A wire network of six cells at flux 1/2 per square

· · 1 1 1 1
2 3 3 4 4 ·
2 5 6 6 6 ·

Equal digits mark the unit squares of one cell, and thin wires follow the cells' outlines. With f = 1/2 flux quanta per square, bound the lowest eigenvalue λ of (−i d/ds − a)², where a is the vector potential along a wire and junctions are Kirchhoff. In a superconductor, λ sets the Little–Parks shift of Tc.

Bounds are rounded outwards (lower ones down, upper ones up). Percentages come from the printed bounds.

From the picture's lower left corner, the junctions are at A(1, 2), B(2, 2), C(3, 2), D(5, 2), E(1, 1), F(2, 1), G(3, 1), H(5, 1), I(1, 0), J(2, 0). A ring of length P whose flux is δ from an integer costs at least (2πδ/P)². Share out each wire's kinetic energy among rings:

cells enclosed | wires | P | flux | level | share | share×level ≥
6 | FG FJ GH HJ | 8 | 3/2 | π²/64 | 1/20 | 0.0077
2, 5 | AE AI EF FJ IJ | 8 | 3/2 | π²/64 | 3/20 | 0.0231
1, 3, 5 | AB AE BD CD CG EI FG FJ IJ | 16 | 7/2 | π²/256 | 1/5 | 0.0077
1, 4, 6 | BC BD CG DH FG FJ HJ | 16 | 9/2 | π²/256 | 7/20 | 0.0134
3, 4, 5 | AB AE BC CD DH EI FG FJ GH IJ | 12 | 5/2 | π²/144 | 1/5 | 0.0137
1, 2, 3, 6 | AB AI BD CD CG EF EI FJ GH HJ | 24 | 11/2 | π²/576 | 1/20 | 0.0008

No wire's shares may exceed 1 in all, and each wire collects share×level from every ring through it. The phase θ is for later.

wire | cells beside it | ℓ | θ = 2πf∫x dy | share used | cost per probability
AB | 3 | 1 | 0 | 9/20 | 0.0077 + 0.0137 + 0.0008 = 0.0222
AE | 2, 3 | 1 | −π | 11/20 | 0.0231 + 0.0077 + 0.0137 = 0.0445
AI | 2 | 4 | 0 | 1/5 | 0.0231 + 0.0008 = 0.0239
BC | 1, 3 | 1 | 0 | 11/20 | 0.0134 + 0.0137 = 0.0271
BD | 1 | 7 | −4π | 3/5 | 0.0077 + 0.0134 + 0.0008 = 0.0219
CD | 1, 4 | 2 | 0 | 9/20 | 0.0077 + 0.0137 + 0.0008 = 0.0222
CG | 3, 4 | 1 | −3π | 3/5 | 0.0077 + 0.0134 + 0.0008 = 0.0219
DH | 4 | 1 | −5π | 11/20 | 0.0134 + 0.0137 = 0.0271
EF | 3, 5 | 1 | 0 | 1/5 | 0.0231 + 0.0008 = 0.0239
EI | 2, 5 | 1 | −π | 9/20 | 0.0077 + 0.0137 + 0.0008 = 0.0222
FG | 3, 6 | 1 | 0 | 4/5 | 0.0077 + 0.0077 + 0.0134 + 0.0137 = 0.0425
FJ | 5, 6 | 1 | −2π | 1 | 0.0077 + 0.0231 + 0.0077 + 0.0134 + 0.0137 + 0.0008 = 0.0664
GH | 4, 6 | 2 | 0 | 3/10 | 0.0077 + 0.0137 + 0.0008 = 0.0222
HJ | 6 | 4 | −5π | 9/20 | 0.0077 + 0.0134 + 0.0008 = 0.0219
IJ | 5 | 1 | 0 | 11/20 | 0.0231 + 0.0077 + 0.0137 = 0.0445

The cheapest wire bounds the whole, so λ ≥ 0.0219, set by BD, CG and HJ. From above, London's trial state has constant modulus. If its phase winds (2, 1, 1, 1, 0, 2) times around the cells, its loop currents 2πj obey Kirchhoff's equations, with lengths as resistances and winding − flux as the source:

10j₁ − j₃ − 2j₄ = 2 − 2
6j₂ − j₃ − j₅ = 1 − 1
−j₁ − j₂ + 6j₃ − j₄ − j₅ − j₆ = 1 − 1
−2j₁ − j₃ + 6j₄ − 2j₆ = 1 − 1
−j₂ − j₃ + 4j₅ − j₆ = −1/2
−j₃ − 2j₄ − j₅ + 8j₆ = 2 − 3/2

Thus j ≈ (0.0017, −0.0224, −0.0130, 0.0149, −0.1215, 0.0494), and Σj×(right side) ≈ 0.08545. Times 4π², over the total length 29, this gives λ ≤ 0.1164. The windings (2, 1, 1, 1, 0, 1) give the next-lowest value, 0.1933.

Solving on each wire gives an exact count. The levels below k² number Σ⌊kℓ/π⌋ plus the negative pivots of the Hermitian matrix with diagonal Σ cot kℓ and off-diagonals −Σexp(iθ)/sin kℓ.

Here every kℓ is below π, so only the pivots count.

k | pivots, A to J | count
0.2095 | 10.3, 7.27, 8.47, 5.76, 10.8, 12.0, 5.91, 0.866, 0.776, 0.204 | 0
0.2096 | 10.3, 7.26, 8.47, 5.76, 10.8, 12.0, 5.91, 0.862, 0.744, −0.070 | 1

The count gives 0.043890 ≤ λ ≤ 0.043933. The rings reach 50% of that upper bound, and London's exceeds it by 165%.

The three methods at this and other fields:

flux f | rings' bound, best shares | λ | London's bound | windings
1/16 | 0.0307 | 0.0592 to 0.0593 | 0.0626 | (0, 0, 0, 0, 0, 0)
1/8 | 0.0603 | 0.105 to 0.106 | 0.129 | (1, 0, 0, 0, 0, 1)
3/16 | 0.0395 | 0.0883 to 0.0884 | 0.164 | (1, 1, 0, 0, 0, 1)
1/4 | 0.0503 | 0.0848 to 0.0849 | 0.170 | (1, 0, 1, 0, 0, 1)
3/8 | 0.0463 | 0.0874 to 0.0875 | 0.104 | (1, 1, 1, 1, 0, 1)
1/2 | 0.0232 | 0.043890 to 0.043933 | 0.117 | (2, 1, 1, 1, 0, 2)